Magnetization curves of an Ising model on the triangular lattice, with J₁, J₂, J₃, J₅ and J₆

The infinite triangular lattice consists of the integer points (x, y), with metric R² = x² + xy + y². Each site has a spin σ = ±1, and H = Σ J σᵢσⱼ, counting each pair once, with couplings labelled by symmetry class.

class | R² | example | pairs per site
1 | 1 | (0,0) to (1,0) | 3
2 | 3 | (0,0) to (1,1) | 3
3 | 4 | (0,0) to (2,0) | 3
5 | 9 | (0,0) to (3,0) | 3
6 | 12 | (0,0) to (2,2) | 3

Bound the least energy per site E₀ at each magnetization M from 0 to 1/3, for (J₁, J₂, J₃, J₅, J₆) = (8, 1, 8, 1, 5).

With spatial averages M = ⟨σ⟩ and C = ⟨σᵢσⱼ⟩, the energy per site is E = 3J₁C₁ + 3J₂C₂ + 3J₃C₃ + 3J₅C₅ + 3J₆C₆. An inequality that holds in every state of a small cluster can be averaged over all the cluster's symmetry images. That makes it a linear constraint on these moments in any configuration, periodic or not. Below, a, b, c, … are the values on a cluster's sites, in order, and brackets give the classes of their pairs. Coexisting domains of two structures attain the chord between their points (M, E). Kanamori's method proves a chord to be E₀ by writing E minus the chord as a sum of nonnegative terms.

For (8, 1, 8, 1, 5), E = 24C₁ + 3C₂ + 24C₃ + 3C₅ + 15C₆. A search of periodic cells suggests these structures, with moments (M, C₁, C₂, C₃, C₅, C₆):
I: σ = −1 only where x − y ≡ 0, 1 mod 4 (4-site cell); (0, −1/3, 1/3, −1/3, −1/3, −1/3); E = −21
II: σ = −1 only where 2x − 3y ≡ 0, 1, 2, 8, 9, 12, 13 mod 19 (19-site √19×√19 cell); (5/19, −5/19, 7/19, −1/19, −1/19, −5/19); E = −201/19
III: σ = −1 only at (1,−2), (−2,−1), (2,−1), (−4,0), (−1,0), (0,0), (3,0), (−3,1), (1,1), (0,2), (1,3), (2,3), (3,4), (0,5), (0,6), (1,7), with periods (4,−4), (6,6) (48-site cell); (1/3, −1/6, 7/18, −1/9, 1/18, −1/9); E = −7

On the centred triangle a (2,−2), b (−2,0), c (0,0), d (0,2) [ac, bc, cd in class 3; ab, ad, bd in 6], ⟨(a+b+c+d−1)²⟩ = 5 − 8M + 6C₃ + 6C₆ ≥ 1, as the sum is odd, so L₁ = 2 − 4M + 3C₃ + 3C₆ ≥ 0.
On the straight row a (−1,0), b (0,0), c (1,0), d (2,0) [ab, bc, cd in 1; ac, bd in 3; ad in 5], ⟨(a+b+c+d−1)²⟩ = 5 − 8M + 6C₁ + 4C₃ + 2C₅ ≥ 1, so L₂ = 2 − 4M + 3C₁ + 2C₃ + C₅ ≥ 0.
On a (0,0), b (1,0), c (2,0), d (0,1), e (1,1), f (0,2) [ab, ad, bc, bd, be, ce, de, df, ef in 1; ae, bf, cd in 2; ac, af, cf in 3], ⟨(a+b+c+d+e+f−1)²⟩ = 7 − 12M + 18C₁ + 6C₂ + 6C₃ ≥ 1, so L₃ = 1 − 2M + 3C₁ + C₂ + C₃ ≥ 0.
On a (1,−2), b (2,−1), c (0,0), d (3,0), e (−2,1), f (1,1), g (−1,2), k (0,3), add these lines, whose means follow the arrows:
  −(a + d + e + k) → −4M
  −(ab + ac + bc + bd + bf + ce + cg + df + eg + fg + fk + gk) − 2cf → −14C₂
  af + cd + ck + ef → 4C₅
  ad + ag + be + bk + dg + ek → 6C₆
Over 2⁸ states the least sum is −8, so L₄ = 4 − 2M − 7C₂ + 2C₅ + 3C₆ ≥ 0.
Chord I–II is exact, as E − ((198/5)M − 21) = (23/5)L₁ + (11/5)L₂ + (29/5)L₃ + (2/5)L₄ ≥ 0.
On (0,0), (1,1), (2,2) [ab, bc in 2; ac in 6], (a−b+c)² ≥ 1 gives L₅ = 1 − 2C₂ + C₆ ≥ 0.
On the rhombus a (0,0), b (2,0), c (0,2), d (2,2) [ab, ac, bc, bd, cd in 3; ad in 6], ⟨(a+b+c+d−1)²⟩ = 5 − 8M + 10C₃ + 2C₆ ≥ 1, so L₆ = 2 − 4M + 5C₃ + C₆ ≥ 0.
On the centred hexagon a (1,0), b (2,0), c (0,1), d (1,1), e (2,1), f (0,2), g (1,2) [ab, ac, ad, bd, be, cd, cf, de, df, dg, eg, fg in 1; ae, af, bc, bg, cg, ef in 2; ag, bf, ce in 3], ⟨(a+b+c+2d+e+f+g−3)²⟩ = 19 − 48M + 36C₁ + 12C₂ + 6C₃ ≥ 1, so L₇ = 3 − 8M + 6C₁ + 2C₂ + C₃ ≥ 0.
Chord II–III is not proved: E − (51M − 169/7) = (255/56)L₁ + 3L₂ + (2/7)L₃ + L₅ + (19/56)L₆ + (33/14)L₇ ≥ 0 falls 1/7 short, at moments (2/7, −5/21, 3/7, −1/7, 1/7, −1/7) for which no structure was found.

So in a field, with energy E − hM, M = 0 for 0 < h < 198/5. This leaves out the structures next to an unproved chord. A linear program at fixed M also bounds E₀, starting from the range that the one-site moment leaves each term alone (Fréchet's inequalities). The table gives its bound at the M of I, II and III as larger clusters are admitted, and the worst gap there, relative to the 21 by which I beats a random arrangement with the same M, which has E = 0.

M | 0 | 5/19 | 1/3 | gap
each term alone (Fréchet) | −69 | −621/19 | −23 | 229%
plus L on ≤ 3 sites | −69 | −621/19 | −23 | 229%
plus L on ≤ 4 sites | −34 | −315/19 | −35/3 | 62%
plus L on ≤ 6 sites | −193/9 | −205/19 | −71/9 | 4.2%
plus L on ≤ 7 sites | −193/9 | −201/19 | −64/9 | 2.1%
plus L on ≤ 8 sites | −21 | −201/19 | −64/9 | 0.53%

The searches whose results were kept took 0.9 s.